How much charge puts NaHe¹²⁺'s 1sσ level at −78.125?

An electron in ℝ³ has H = −½Δ − λ(11/r_A + 2/r_B) in atomic units, with A and B fixed 0.08 apart. 1sσ is the lowest level with axial angular momentum 0. We enclose the coupling λ at which its energy is −78.125.

Bounds are rounded outwards (lower ones down, upper ones up), and the denominator ⟨P·WP⟩ is rounded down. Gaps come from the printed bounds.

Put ξ = (r_A+r_B)/0.08, η = (r_B−r_A)/0.08 and ψ = e^(−0.5ξ)P(ξ,η). Times 2r_Ar_B, the equation becomes LP = λWP, with W = 1.04ξ + 0.72η ≥ 0.32 and
LP = −(ξ²−1)(P_ξξ − P_ξ) − 2ξ(P_ξ − 0.5P) − (1−η²)(P_ηη − 0.25P) + 2ηP_η.
L is symmetric for the weight e^(−ξ), under which ξ and η are independent, with ⟨ξ⟩ = 2, ⟨ξ²⟩ = 5, ⟨η²⟩ = 1/3, ⟨η⁴⟩ = 1/5, ⟨η⁶⟩ = 1/7 and ⟨η⁸⟩ = 1/9.

λ is the lowest eigenvalue of this problem, and Temple's bound needs a floor ρ under the second. The values of 1/λ are the eigenvalues of the attraction relative to −½Δ + 78.125. For one charge Z they are (2/25)Z times 1 (once), 1/2, 1/3, …, from hydrogen's levels at m = 0. By Weyl's inequality, the sum's second is at most A's second plus B's first. So 1/λ₂ ≤ (22/25)(1/2) + (4/25)(1), and ρ = 5/3 will do. Adding the two top ones already gives λ ≥ 25/26.

L acts as
L(1) = 0.25 + ξ − 0.25η²,
L(η) = 2.25η + ξη − 0.25η³,
L(η²) = −2 + 6.25η² + ξη² − 0.25η⁴,
so P = 11 + 4η + η² has LP = 0.75 + 11ξ + 9η + 4ξη + 3.5η² + ξη² − η³ − 0.25η⁴ and WP = 11.44ξ + 7.92η + 4.16ξη + 2.88η² + 1.04ξη² + 0.72η³.
Then ⟨P·LP⟩/⟨P·WP⟩ ≈ 300.3810/300.7146, the mean, is between 0.99889 and 0.9989, so λ ≤ 0.9989. The residual f = LP − WP is
0.75 − 0.44ξ + 1.08η − 0.16ξη + 0.62η² − 0.04ξη² − 1.72η³ − 0.25η⁴.
Averaged over η, f² is about 0.9054 − 0.8300ξ + 0.2142ξ², and its exact coefficients give ⟨f²⟩ ≤ 0.317. The variance is at most ⟨f²/W⟩/⟨P·WP⟩, and W ≥ 0.32 puts that under 0.317/(0.32×300.7146) ≤ 0.00330. Temple's bound, mean − variance/(ρ − mean), is λ ≥ 0.99889 − 0.00330/(5/3 − 0.9989) ≥ 0.9939.

Goerisch's device recovers what W ≥ 0.32 wastes: for any polynomial w, ⟨f²/W⟩ ≤ 2⟨fw⟩ − ⟨Ww²⟩ + ⟨(f−Ww)²⟩/0.32. From 0.991 at w = 0, the best w of degrees (0,1) in ξ and η gives 0.788 (λ ≥ 0.99496), (1,2) gives 0.478 (λ ≥ 0.99650), (1,4) gives 0.315 (λ ≥ 0.99732), (2,6) gives 0.229 (λ ≥ 0.99774) and (4,8) gives 0.189 (λ ≥ 0.99794).

At w = 0, dropping any term but the 11 from 11 + 4η + η² leaves [0.53, 1.05] without 4η and [0.950, 1.001] without η².

Lehmann's method maximizes Temple's bound over all P of given degrees in ξ and η, still with ρ = 5/3. The small w has the same degrees as P, and the large w, which the gap refers to, one more in ξ and two more in η. Each row raises whichever degree turns out to help more.
degrees | λ ≥ (small w) | λ ≥ (large w) | λ ≤ | gap/λ | time
(0,0) | 0.595 | 0.912 | 1.042 | 13% | 1 ms
(0,1) | 0.961 | 0.989 | 1.001 | 1.2% | 2 ms
(0,2) | 0.9954 | 0.9977 | 0.9989 | 0.12% | 2 ms
(1,2) | 0.99756 | 0.99828 | 0.99869 | 0.041% | 7 ms
(1,3) | 0.99817 | 0.99846 | 0.99867 | 0.021% | 10 ms
(2,3) | 0.998514 | 0.998591 | 0.998651 | 0.0060% | 20 ms
(3,3) | 0.998601 | 0.998627 | 0.998649 | 0.0022% | 40 ms
(4,3) | 0.9986268 | 0.9986390 | 0.9986478 | 0.00088% | 70 ms
(5,3) | 0.9986352 | 0.9986430 | 0.9986477 | 0.00047% | 90 ms

By scaling, charges 11 and 2 at the distance 0.08λ have the energy (−78.125)/λ². By the virial theorem, distance times energy falls as they part, so NaHe¹²⁺ at 0.08 has 1sσ below (−78.125)/0.998648 ≤ −78.23.